Sobolev-type inequalities for a quadratic-plus-quartic potential in three dimensions

(a) A particle in three dimensions has H = −∇² + V with V = r⁴/2 + r²/4 (ħ²/2m = 1). E₀ is its lowest energy. Bound E₀ from below by integrals over the classically allowed region.
(b) As in (a), with V = 4r⁴ + r²/4.
(c) As in (a), with V = 9r⁴ + r²/4.

Bounds are rounded outwards (lower ones down, upper ones up), and integrals are rounded up. Gaps and percentages come from the rounded numbers as printed.

(a) The ground state has no node, so work among radial states. Here ∇²ψ = ψ″ + 2ψ′/r, with weight r².

On the line, a well −v binds with energy at most κ², where κ^(2p − 1) = Cₚ∫vᵖ, C₁ = 1/2, C₂ = 3/16 and C₃ = 5/36 (Keller's sharp form of Sobolev's inequality). In the variable ln r, H ≥ μ says that the well r²(μ − V) binds with κ ≤ 1/2. V increases, so for μ = V(R) it is enough that Cₚ∫r^(2p − 1)(μ − V)ᵖ dr over (0, R) is at most (1/2)^(2p − 1).

With r = Rs, μ − V = a(1 − s⁴) + b(1 − s²), where a = R⁴/2 and b = R²/4. Let Iₚ = ∫r^(2p − 1)(μ − V)ᵖ over (0, R).

I₁ = R²(a/3 + b/4) = R⁶/6 + R⁴/16. At R = 1.3, with each term rounded up, that is at most 0.8045 + 0.1786 = 0.9831, within the allowed 1, so E₀ ≥ (1/2)·1.3⁴ + (1/4)·1.3² = 37011/20000 > 1.850.

I₂ = R⁴(a²/12 + 7ab/60 + b²/24) = R¹²/48 + 7R¹⁰/480 + R⁸/384. At R = 1.29, with each term rounded up, that is at most 0.4425 + 0.1862 + 0.02 = 0.6487, within the allowed 2/3, so E₀ ≥ (1/2)·1.29⁴ + (1/4)·1.29² > 1.800.

I₃ = R⁶(8a³/315 + 29a²b/560 + ab²/28 + b³/120) = R¹⁸/315 + 29R¹⁶/8960 + R¹⁴/896 + R¹²/7680. At R = 1.2, with each term rounded up, that is at most 0.0846 + 0.0599 + 0.0144 + 0.0012 = 0.1601, within the allowed 9/40, so E₀ ≥ (1/2)·1.2⁴ + (1/4)·1.2² = 873/625 > 1.396.

Upper bound. The mean energy of any trial state is at least E₀. The state ψ = e^(−ar²/2) has ⟨rⁿ⁺²⟩/⟨rⁿ⟩ = (n + 3)/(2a), and kinetic energy 3a/2. So ⟨H⟩ = 3a/2 + 15/(8a²) + 3/(8a), which has a minimum near a = 1.42, and a = 3/2 gives E₀ ≤ 9/4 + 5/6 + 1/4 = 10/3 < 3.334.

So 1.850 ≤ E₀ ≤ 3.334, a gap of 45% of the zero-point energy. Numerically (uncertified) E₀ ≈ 3.2929. On the same scale the lower bounds 1.850, 1.800 and 1.396 miss it by 44%, 45% and 58%, and the upper by 1.2%.

(b) With r = Rs, μ − V = a(1 − s⁴) + b(1 − s²), where a = 4R⁴ and b = R²/4.

I₁ = R²(a/3 + b/4) = 4R⁶/3 + R⁴/16. At R = 0.94, with each term rounded up, that is at most 0.9199 + 0.0488 = 0.9687, within the allowed 1, so E₀ ≥ 4·0.94⁴ + (1/4)·0.94² > 3.34.

I₂ = R⁴(a²/12 + 7ab/60 + b²/24) = 4R¹²/3 + 7R¹⁰/60 + R⁸/384. At R = 0.93, with each term rounded up, that is at most 0.5582 + 0.0565 + 0.0015 = 0.6162, within the allowed 2/3, so E₀ ≥ 4·0.93⁴ + (1/4)·0.93² > 3.20.

I₃ = R⁶(8a³/315 + 29a²b/560 + ab²/28 + b³/120) = 512R¹⁸/315 + 29R¹⁶/140 + R¹⁴/112 + R¹²/7680. At R = 0.85, with each term rounded up, that is at most 0.0872 + 0.0154 + 0.001 + 0.0001 = 0.1037, within the allowed 9/40, so E₀ ≥ 4·0.85⁴ + (1/4)·0.85² = 45373/20000 > 2.26.

Upper bound. The state ψ = e^(−ar²/2) has ⟨rⁿ⁺²⟩/⟨rⁿ⟩ = (n + 3)/(2a), and kinetic energy 3a/2. So ⟨H⟩ = 3a/2 + 15/a² + 3/(8a), which has a minimum near a = 2.75, and a = 8/3 gives E₀ ≤ 4 + 135/64 + 9/64 = 25/4 = 6.25.

So 3.34 ≤ E₀ ≤ 6.25, a gap of 47% of the zero-point energy. Numerically (uncertified) E₀ ≈ 6.173. On the same scale the lower bounds 3.34, 3.20 and 2.26 miss it by 46%, 48% and 63%, and the upper by 1.2%.

(c) With r = Rs, μ − V = a(1 − s⁴) + b(1 − s²), where a = 9R⁴ and b = R²/4.

I₁ = R²(a/3 + b/4) = 3R⁶ + R⁴/16. At R = 0.82, with each term rounded up, that is at most 0.9121 + 0.0283 = 0.9404, within the allowed 1, so E₀ ≥ 9·0.82⁴ + (1/4)·0.82² > 4.23.

I₂ = R⁴(a²/12 + 7ab/60 + b²/24) = 27R¹²/4 + 21R¹⁰/80 + R⁸/384. At R = 0.8, with each term rounded up, that is at most 0.4639 + 0.0282 + 0.0005 = 0.4926, within the allowed 2/3, so E₀ ≥ 9·0.8⁴ + (1/4)·0.8² = 2404/625 > 3.84.

I₃ = R⁶(8a³/315 + 29a²b/560 + ab²/28 + b³/120) = 648R¹⁸/35 + 2349R¹⁶/2240 + 9R¹⁴/448 + R¹²/7680. At R = 0.75, with each term rounded up, that is at most 0.1044 + 0.0106 + 0.0004 + 0.0001 = 0.1155, within the allowed 9/40, so E₀ ≥ 9·0.75⁴ + (1/4)·0.75² = 765/256 > 2.98.

Upper bound. The state ψ = e^(−ar²/2) has ⟨rⁿ⁺²⟩/⟨rⁿ⟩ = (n + 3)/(2a), and kinetic energy 3a/2. So ⟨H⟩ = 3a/2 + 135/(4a²) + 3/(8a), which has a minimum near a = 3.58, and a = 7/2 gives E₀ ≤ 21/4 + 135/49 + 3/28 = 795/98 < 8.12.

So 4.23 ≤ E₀ ≤ 8.12, a gap of 49% of the zero-point energy. Numerically (uncertified) E₀ ≈ 8.012. On the same scale the lower bounds 4.23, 3.84 and 2.98 miss it by 47%, 52% and 63%, and the upper by 1.3%.